A ring of 25 squares around 1/2 of a flux quantum

· · · A · · ·
B C D E F G ·
H I ○ J K L M
N O P Q R S ·
T U V W X · ·
Y · · · · · ·

A flux f = 1/2 threads the hole ○, and the lettered unit squares are field-free, with Neumann walls. Bound the lowest eigenvalue λ₁ of the continuum magnetic Laplacian.

Bounds, including those on the difference between two levels, are rounded outwards (lower ones down, upper ones up). Gaps and that difference come from the printed bounds.

For an upper bound, let ψ have constant modulus, and let its phase change only across the strips from the hole to the outside: D of length 1; HI and PV of length 2; JKLM of length 4. They add like resistors, to Σ1/length = 9/4, so λ₁ ≤ π²/(25×9/4) ≤ 0.176.

From below, split ψ into its means on the squares and a remainder, which costs at least π². That gives 1/λ₁ ≤ 1/a + 1/π², where a is the lowest level of the squares' graph Laplacian, with the phase π on OP and UV. Less 0.047, that matrix has these Gaussian pivots:

square | neighbours | diagonal | pivot
A | E | 0.953 | 0.953
B | C H | 1.953 | 1.953
C | B D I | 2.953 | 2.441
D | C E | 1.953 | 1.543
E | A D F J | 3.953 | 2.256
F | E G K | 2.953 | 2.510
G | F L | 1.953 | 1.555
H | B I N | 2.953 | 2.295
I | C H O | 2.953 | 1.677
J | E K Q | 2.953 | 2.389
K | F J L R | 3.953 | 2.814
L | G K M S | 3.953 | 2.684
M | L | 0.953 | 0.580
N | H O T | 2.953 | 2.321
O | I N P U | 3.953 | 2.566
P | O Q V | 2.953 | 2.563
Q | J P R W | 3.953 | 3.025
R | K Q S X | 3.953 | 2.934
S | L R | 1.953 | 0.696
T | N U Y | 2.953 | 2.368
U | O T V | 2.953 | 1.826
V | P U W | 2.953 | 1.701
W | Q V X | 2.953 | 1.652
X | R W | 1.953 | 0.181
Y | T | 0.953 | 0.0016

All 25 are positive, so a > 0.047 and λ₁ ≥ 0.0467. On Crouzeix–Raviart triangles of diameter h:

h | edges | Liu's bound | linear Ritz | gap/Ritz | time
1 | 165 | 0.0506 | 0.0639 | 21% | 10 ms
1/2 | 630 | 0.0540 | 0.0594 | 9.1% | 30 ms
1/4 | 2460 | 0.0555 | 0.0577 | 3.8% | 50 ms
1/8 | 9720 | 0.05616 | 0.05700 | 1.5% | 0.2 s

Given Liu's bound on a higher level, Lehmann–Goerisch with quartic elements encloses two.

f | graph bound | given | λ₁ | λ₂ | strips' bound
1/12 | 0.00192 | λ₃ ≥ 0.447 | 0.002336 to 0.002337 | 0.1960 to 0.1961 | π²/2025 ≤ 0.00488
1/6 | 0.00763 | λ₃ ≥ 0.455 | 0.009214 to 0.009216 | 0.1827 to 0.1828 | 4π²/2025 ≤ 0.0195
1/4 | 0.0166 | λ₃ ≥ 0.467 | 0.02018 to 0.02019 | 0.1636 to 0.1637 | π²/225 ≤ 0.0439
1/3 | 0.0284 | λ₃ ≥ 0.477 | 0.03426 to 0.03427 | 0.1422 to 0.1423 | 16π²/2025 ≤ 0.0780
5/12 | 0.0405 | λ₃ ≥ 0.485 | 0.04890 to 0.04892 | 0.1225 to 0.1226 | π²/81 ≤ 0.122
1/2 | 0.0467 | λ₃ ≥ 0.487 | 0.05657 to 0.05658 | 0.1130 to 0.1131 | 4π²/225 ≤ 0.176

At f = 1/2 they avoid crossing by 0.0564 to 0.0566, and the lower quartic state has these probabilities, in percent and uncertified:

  ·   ·   · 2.7   ·   ·   ·
0.9 0.3 0.5 2.8 4.7 5.9   ·
1.7 1.4   ○ 4.2 5.3 6.3 6.9
2.9 3.2 4.2 5.1 5.9 6.5   ·
3.9 4.1 4.7 5.5 6.1   ·   ·
4.3   ·   ·   ·   ·   ·   ·